Exactly solvable pieces for the spin-1 Heisenberg model on a 2/9-depleted triangular lattice, J = (1, 1, 1)

Spins 1 sit on an infinite triangular lattice with 2/9 of its sites removed. Its 2D cell has seven sites (A, B1 to B6), and B5(1,0) is B5 shifted by (1,0) cells. Each cell's 15 bonds form three symmetry classes:
class 1, J₁ = 1: B1–B5(1,0), B2–B6(−1,1), B3–B4(0,1) (making dimers)
class 2, J₂ = 1: A–B1, A–B2, A–B3, A–B4, A–B5, A–B6 (making six-arm stars)
class 3, J₃ = 1: B1–B3, B1–B6, B2–B3, B2–B5, B4–B5, B4–B6 (making hexagons)
H = Σ J Sᵢ·Sⱼ counts each bond once, with ħ = 1. Bound the ground-state energy per site, e.

Decimal bounds are rounded outwards (lower ones down, upper ones up). Gaps and percentages come from the printed numbers.

Let cₖ be the mean of ⟨S·S⟩ over class k. The classes have 3/7, 6/7 and 6/7 bonds per site, so e = (3/7)c₁ + (6/7)c₂ + (6/7)c₃. An operator inequality on a small piece, averaged over its symmetry copies, constrains c₁, c₂ and c₃ in any state. Minimizing e under such constraints gives a lower bound. A piece's sites are numbered as listed, and a sum of spins shares its letter with its quantum number.

Single bonds allow −2 ≤ c₁, c₂, c₃ ≤ 1, so e ≥ −30/7, with the optimum c = (−2, −2, −2).

Stars.
(a) On the four-arm star {B1, A, B3, B6, B5(1,0)}, K = S₂+S₃+S₄+S₅ and T = S₁+K give S₁·K = (1/2)T(T+1) − (1/2)K(K+1) − 1, with minimum −5 at (K, T) = (4, 3) (next −4 at (3, 2), then −3 at (2, 1)). Its bonds 1–5 (class 1), 1–2 (class 2) and 1–3, 1–4 (class 3) give c₁ + c₂ + 2c₃ ≥ −5, which the last optimum's −8 violates.
(b) On the six-arm star {A, B1, B2, B3, B4, B5, B6}, K = S₂+…+S₇ and T = S₁+K give S₁·K = (1/2)T(T+1) − (1/2)K(K+1) − 1, with minimum −7 at (K, T) = (6, 5) (next −6 at (5, 4), then −5 at (4, 3)). Its six bonds of class 2 give 6c₂ ≥ −7, which the last optimum's −12 violates.
By (a) and (b), e = (3/7)(c₁ + c₂ + 2c₃) + (1/14)(6c₂) ≥ −15/7 − 1/2 = −37/14, now at c = (−1, −7/6, −17/12).

Simplices.
(c) On the triangle {A, B1, B3}, T = S₁+S₂+S₃ gives S₁·S₂ + S₁·S₃ + S₂·S₃ = (1/2)T(T+1) − 3, with minimum −3 at T = 0 (next −2 at 1, then 0 at 2). Its bonds 1–2, 1–3 (class 2) and 2–3 (class 3) give 2c₂ + c₃ ≥ −3, which the last optimum's −15/4 violates.
By c₁ ≥ −2, (a) and (c), e = (1/7)c₁ + (2/7)(c₁ + c₂ + 2c₃) + (2/7)(2c₂ + c₃) ≥ −2/7 − 10/7 − 6/7 = −18/7, now at c = (−2, −1, −1).

Complete multipartite pieces.
(d) On the square {A, B1, B3, B6} (opposite corners first), K = S₁+S₂, L = S₃+S₄ and T = K+L give K·L = (1/2)T(T+1) − (1/2)L(L+1) − (1/2)K(K+1), with minimum −6 at (K, L, T) = (2, 2, 0) (next −5 at (2, 2, 1)). Its bonds 1–3, 1–4 (class 2) and 2–3, 2–4 (class 3) give 2c₂ + 2c₃ ≥ −6, which the last optimum's −4 satisfies.
They gain nothing, as c = (−2, −1, −1) still satisfies the one inequality kept for these pieces.

Pieces with weighted inner bonds.
(e) On the 5-site piece {B1, B5(1,0), A, B3, B6}, K = S₄+S₅, L = S₃+K, M = S₂+L and T = S₁+M give 2S₁·M + S₃·K = T(T+1) − M(M+1) + (1/2)L(L+1) − (1/2)K(K+1) − 3, with minimum −9 at (K, L, M, T) = (2, 1, 2, 1) and (2, 2, 3, 2) (next −8 at (2, 3, 4, 3)). Its bonds 1–2 (class 1), 1–3, 3–4, 3–5 (class 2) and 1–4, 1–5 (class 3), counted with their weights, give 2c₁ + 4c₂ + 4c₃ ≥ −9, which the last optimum's −12 violates.
By (e), e = (3/14)(2c₁ + 4c₂ + 4c₃) ≥ −27/14, now at c = (−1, −1/2, −5/4).

Trial states give upper bounds.
Point the spins in a plane, with A at 0°, B1 at 100°, B2 at 100°, B3 at 260°, B4 at 100°, B5 at 260°, B6 at 260° in every cell. Then c₁ = cos 160°, c₂ = cos 100° and c₃ = cos 160°, so e ≤ −1.3570.
Put B3, B5 and B6 down and A, B1, B2 and B4 up in every cell. Then 3 of 3, 3 of 6 and 6 of 6 bonds are antiparallel, so c = (−1, 0, −1) and e ≤ −9/7 < −1.2857.
On each antiparallel bond, with i up and j down, now apply exp(−2iθ SˣᵢSʸⱼ), and write s = sin θ, u = cos θ. These gates commute, and a partner of spin S shortens a site's mean spin by u^(2S). Summing 2S over a site's partners gives m = 6 (A, B1, B2, B4) and 8 (B3, B5, B6). With g = uᵐ⁻¹, a gated bond's ⟨S·S⟩ is multiplied by gᵢgⱼ + s(gᵢ + gⱼ), and any other's by u^(2S) for each partner that its ends don't share:
  c₁ = −u¹² − su⁵ − su⁷
  c₂ = (1/2)u⁴ − (1/2)u¹² − (1/2)su⁵ − (1/2)su⁷
  c₃ = −u¹² − su⁵ − su⁷
At s = 0.16, c ≈ (−1.1520, −0.1013, −1.1520) and e ≤ −1.5679.
Or isolate the braced square {A, B3, B1, B2} and the two-arm star {B4, B5, B6}, repeated in every cell. Rotation-averaged ground states make all other bonds vanish. On {A, B3, B1, B2}, K = S₃+S₄ and T = S₁+S₂+K give S₁·S₂ + S₁·K + S₂·K = (1/2)T(T+1) − (1/2)K(K+1) − 2, with minimum −5 at (K, T) = (2, 0). On {B4, B5, B6}, K = S₂+S₃ and T = S₁+K give S₁·K = (1/2)T(T+1) − (1/2)K(K+1) − 1, with minimum −3 at (K, T) = (2, 1). So e ≤ (−5 − 3)/7 = −8/7 < −1.1428.

Each row keeps the pieces above it, except in the last column. Gaps run from the exact fractions above to the −1.5679 of the gated state, relative to its magnitude.
pieces added | inequalities kept for these pieces (the strongest for each left side) | e ≥ | gap | e ≥ from these and single bonds
single bonds | 6 | −4.2858 | 173% | −4.2858
stars | 9 | −2.6429 | 69% | −2.6429
simplices | 1 | −2.5715 | 64% | −3.0000
complete multipartite pieces | 1 | −2.5715 | 64% | −3.4286
pieces with weighted inner bonds | 32 | −1.9286 | 23% | −1.9286
The last column also rests on:
  for simplices, e = (3/7)c₁ + (3/7)c₃ + (3/7)(2c₂ + c₃) ≥ −6/7 − 6/7 − 9/7 = −3
  for complete multipartite pieces, e = (3/7)c₁ + (3/7)(2c₂ + 2c₃) ≥ −6/7 − 18/7 = −24/7
Of the inequalities kept in all rows together, 38 aren't printed above, as no bound in the table needs them.

So −1.9286 ≤ e ≤ −1.5679. With e ≤ −1.5679, the inequalities above force c₂ ≥ −1.167; c₃ ≤ 0.338.

Varying J₂ alone also uses:
  c₁ + 2c₃ ≥ −4, from equal weights on the three-arm star {B1, B3, B6, B5(1,0)}
  2c₁ + 3c₂ + 2c₃ ≥ −7, from weights 2 (1–2, 1–3, 1–4) and 1 (3–4) on the tailed triangle {B1, B5(1,0), A, B3}
  3c₁ + 5c₂ + 6c₃ ≥ −13, from weights 3 (1–2, 1–3, 1–4, 1–5) and 1 (3–4, 3–5) on the 5-site piece {B1, B5(1,0), A, B3, B6}
  12c₂ + 3c₃ ≥ −11, from weights 2 (1–2, 1–3, 1–4, 1–5, 1–6, 1–7) and 1 (2–3, 4–5, 6–7) on the three-triangle windmill {A, B1, B6, B2, B3, B4, B5}
The bound is then a broken line:
J₂ | optimal c | e ≥
0 to 5/6 | (−1, −1/5, −3/2) | −12/7 − (6/35)J₂
5/6 to 1 | (−1, −1/2, −5/4) | −3/2 − (3/7)J₂
1 to 2 | (−73/42, −16/21, −13/21) | −125/98 − (32/49)J₂